Lowest energy at 10 flux quanta per cell in a rectangular lattice with plane group p2gg

A spinless charge in the infinite plane has H = (−i∇ − A)² + V, with

V = 0.2 C₁ + 0.1 C₂ − 0.2 C₃
C₁ = cos x cos y
C₂ = cos 2y
C₃ = sin x sin 2y

The coordinates are the phases bᵢ·r of the cell's reciprocal basis, so ∇² = ∂x² + 0.75∂y², with energies in units of ħ²b₁²/2m. Reciprocal vectors G = (h, j) have integer entries, and |G|² = h² + 0.75j². Lengths are in units of 1/b₁. The field B = curl A is uniform, and B times the cell's area is 2π × 10. Bound the bottom E₀ of the spectrum.

Bounds are rounded outwards (lower ones down, upper ones up) unless marked ≈, and the factors exp(−X/2) and √(1 − exp(−X)) below are rounded up. Percentages come from the printed numbers.

The cell's area is 4π²/√0.75, so B ≈ 1.37832224, and without V the Landau levels are (2n + 1)B. Term by term V ≥ −(0.2×1 + 0.1×1 + 0.2×1) = −0.5, and subdividing the cell proves V ≥ v = −0.255. Hence E₀ ≥ B + v ≥ 1.123. By the diamagnetic inequality, E₀ is also at least its value with no field, which plane waves put above −0.010. To mix the two, let K = (−i∇ − A)² ≥ B and write H = 0.9K + (0.1K + V). The bracket is at least the bottom of −0.1∇² + V, which plane waves put above −0.066. So E₀ ≥ 0.9B − 0.066 ≥ 1.174, better than either.

Let P project on the lowest Landau level. It turns a wave exp(iG·r) into exp(−X/2) times a unitary, with X = |G|²/2B. These are the waves of V and V²:

wave | G² | sum of coefficients' sizes ≤ | X | exp(−X/2) ≤
C₁ | 1.75 | 1 | 0.6348 | 0.729
C₂ | 3 | 1 | 1.088 | 0.581
C₃ | 4 | 1 | 1.451 | 0.485
C₅ = sin 2x sin y | 4.75 | 1 | 1.723 | 0.423
C₆ = cos 2x cos 2y | 7 | 1 | 2.54 | 0.281
C₇ = cos x cos 3y | 7.75 | 1 | 2.81 | 0.246
C₈ = sin 2x sin 3y | 10.75 | 1 | 3.90 | 0.143
C₉ = cos 4y | 12 | 1 | 4.35 | 0.114
C₁₀ = sin x sin 4y | 13 | 1 | 4.72 | 0.095
C₁₁ = cos 2x cos 4y | 16 | 1 | 5.804 | 0.055

So ‖PVP‖ ≤ 0.2×0.729 + 0.1×0.581 + 0.2×0.485 = 0.3009. Each wave leaks out of the level with amplitude √(1 − exp(−X)), so the squared coupling to higher levels is at most (0.2×0.686 + 0.1×0.815 + 0.2×0.876)² ≤ 0.1552. It's also at most ‖PV²P‖, and
V² = 0.025 + 0.02 C₁ + 0.01 C₂ − 0.02 C₅ + 0.01 C₆ + 0.02 C₇ − 0.02 C₈ − 0.005 C₉ − 0.02 C₁₀ + 0.01 C₁₁
makes that at most 0.025 + 0.02×0.729 + 0.01×0.581 + 0.02×0.423 + 0.01×0.281 + 0.02×0.246 + 0.02×0.143 + 0.005×0.114 + 0.02×0.095 + 0.01×0.055 ≤ 0.0675. The two blocks of H are at least B − 0.3009 ≥ 1.0774 and 3B + v ≥ 3.8799. The 2×2 matrix with that diagonal and squared coupling 0.0675 gives E₀ ≥ 1.053, which is no improvement. From above, the level's Gaussian state damps each wave by exp(−X). Centred at (1/6, 4/3)π, where C₁ ≈ −0.43, C₂ ≈ −0.50 and C₃ ≈ 0.43, it gives E₀ ≤ 1.296.

The unitaries for (1, 0) and (0, 1) commute up to exp(±2πi × 1/10), so they reduce to 10×10 clock and shift matrices, times phases exp(iθ₁) and exp(iθ₂). Now let P keep N levels. At each θ, Ritz's method gives an upper bound. Any E < (2N + 1)B + v is a lower one if no eigenvalue falls below it on subtracting [PV²P − (PVP)²]/[(2N + 1)B + v − E] (Schur). The best state's energy is stationary in θ, so a grid of half-spacing δ misses it by at most ½Σ|V(G)|(|h| + |j|)²δ² ≈ 1.50δ², an allowance that the lower bounds include.

N | (2N + 1)B + v | E₀ ≥ | E₀ ≤ | width/(B − E₀) | allowance for θ | time
1 | 3.88 | 1.2553 | 1.2585 | 2.6% | 5.1×10⁻⁵ | 0.1 s
2 | 6.64 | 1.2568 | 1.2582 | 1.2% | 5.6×10⁻⁶ | 0.2 s
4 | 12.15 | 1.257069 | 1.257163 | 0.078% | 5.6×10⁻⁶ | 0.4 s
8 | 23.18 | 1.2570769 | 1.2570827 | 0.0048% | 5.6×10⁻⁶ | 1.4 s

So 1.2570769 ≤ E₀ ≤ 1.2570827, and the lattice lowers the energy by between 0.1212395 and 0.1212454. The lowest level's upper bound alone finds 99% of the proved 0.1212395. At other fields:

flux quanta | B | E₀ | B − E₀
0 | 0 | [−0.010, −0.009] | [0.009, 0.010]
5 | 0.6892 | [0.605, 0.606] | [0.083, 0.085]
10 | 1.37832224 | [1.2570769, 1.2570827] | [0.1212395, 0.1212454]
20 | 2.7566 | [2.600, 2.601] | [0.155, 0.157]